Gap of an XYZ ferromagnet at its factorizing field on the Lieb lattice

Spins ½ sit on the Lieb lattice (each corner site has 4 neighbours; each edge site has 2 neighbours). H sums a term h over the bonds: P + (2/3)Q, where P projects on |↑↑⟩ − 3|↓↓⟩ and Q on the singlet. Bound the least nonzero level Δ in the limit of large tori.

All bounds are rounded outwards (lower ones down, upper ones up). The percentage width comes from the printed bounds.

In Pauli matrices, h = 5/12 − (19/60)XX′ − (1/60)YY′ + (1/12)ZZ′ − (1/5)(Z + Z′). The two uniform products of |↑⟩ ± (√3/3)|↓⟩ have zero energy, and overlap by 1/2 per site.

Upper bounds. Call one ground state's spin 0 and the orthogonal spin 1. Then h gives 01 the energy 19/30 and 11 the energy 2/5, with amplitude −1/30 for 01 ↔ 10 and −√3/5 for 01 ↔ 11. Waves of a few flips become orthogonal to both ground states on large tori. One flip spread evenly over all sites costs 8/3 × 3/5 = 8/5. The normalized uniform waves of one flip on corner sites, one flip on edge sites and two on bonds have the matrix [[38/15,−√2/15,−2√3/5], [−√2/15,19/15,−√6/5], [−2√3/5,−√6/5,44/15]], whose lowest level gives Δ ≤ 1.08. The best one-flip Bloch wave found gives Δ ≤ 1.26. Bloch waves of all configurations within 1, 2, 3, 4, 5 moves of one flip (7, 23, 79, 317, 1233 per cell, 0.3 s) give 1.08, 1.02, 0.988, 0.981, 0.979, and 69.2% of the best one's weight is on single flips.

Lower bounds come from H² ≥ γH. In H², products of disjoint bonds are ≥ 0, and adjacent ones obey {h,h′} ≥ −c(h + h′), with c set by the worse parity sector of three spins:
on ↑↑↑, ↓↓↑, ↓↑↓, ↑↓↓: h + h′ = [[6,−9,0,−9], [−9,37,−10,0], [0,−10,20,−10], [−9,0,−10,37]]/30, {h,h′} = [[18,−117,180,−117], [−117,540,−370,181], [180,−370,200,−370], [−117,181,−370,540]]/900, c = 0.3433 ≤ 0.344
Also (2/3)h ≤ h² ≤ h. So each bond is left with γ = 2/3 − 4 × 0.344 ≈ −0.71, which proves nothing.

Knabe's argument squares the star of bonds at each site, which counts each adjacent pair once and each h² twice. The star of 4 at corner sites has gap ≥ 0.483 (a root of 900x⁴ − 6780x³ + 16753x² − 15352x + 4224) and the star of 2 at edge sites has gap 13/30. Then each bond is left with γ = 0.483 + 13/30 − 1 ≈ −0.084, which proves nothing.
The octagons of bonds have gap ≥ 0.421. Square each instead, with weight 1/2 so that no product is overcounted, correct the count of h², and pay c for the adjacent pairs left over. Then each bond is left with γ = 1 × 0.421 − 2 × 0.344 ≈ −0.27, which proves nothing.

A semidefinite program instead splits H² − γH, sharing out its nearby products and each P and Q among clusters so that every cluster's operator is ≥ 0:
clusters added | shapes so far | unknown weights | Δ ≥ | seconds
three connected sites | 2 | 4 | fails (≈ −0.51) | 0.01
a site with its neighbours and all their mutual bonds | 3 | 7 | 0.140 | 0.03
loops of 8 sites | 4 | 15 | 0.372 | 0.5
all connected sets of 4 | 6 | 27 | 0.372 | 0.6
all connected sets of 5 | 11 | 69 | 0.421 | 0.7
Without the products of disjoint bonds, the last row would give 0.147.

So 0.421 ≤ Δ ≤ 0.979, a width of 57% of the upper bound.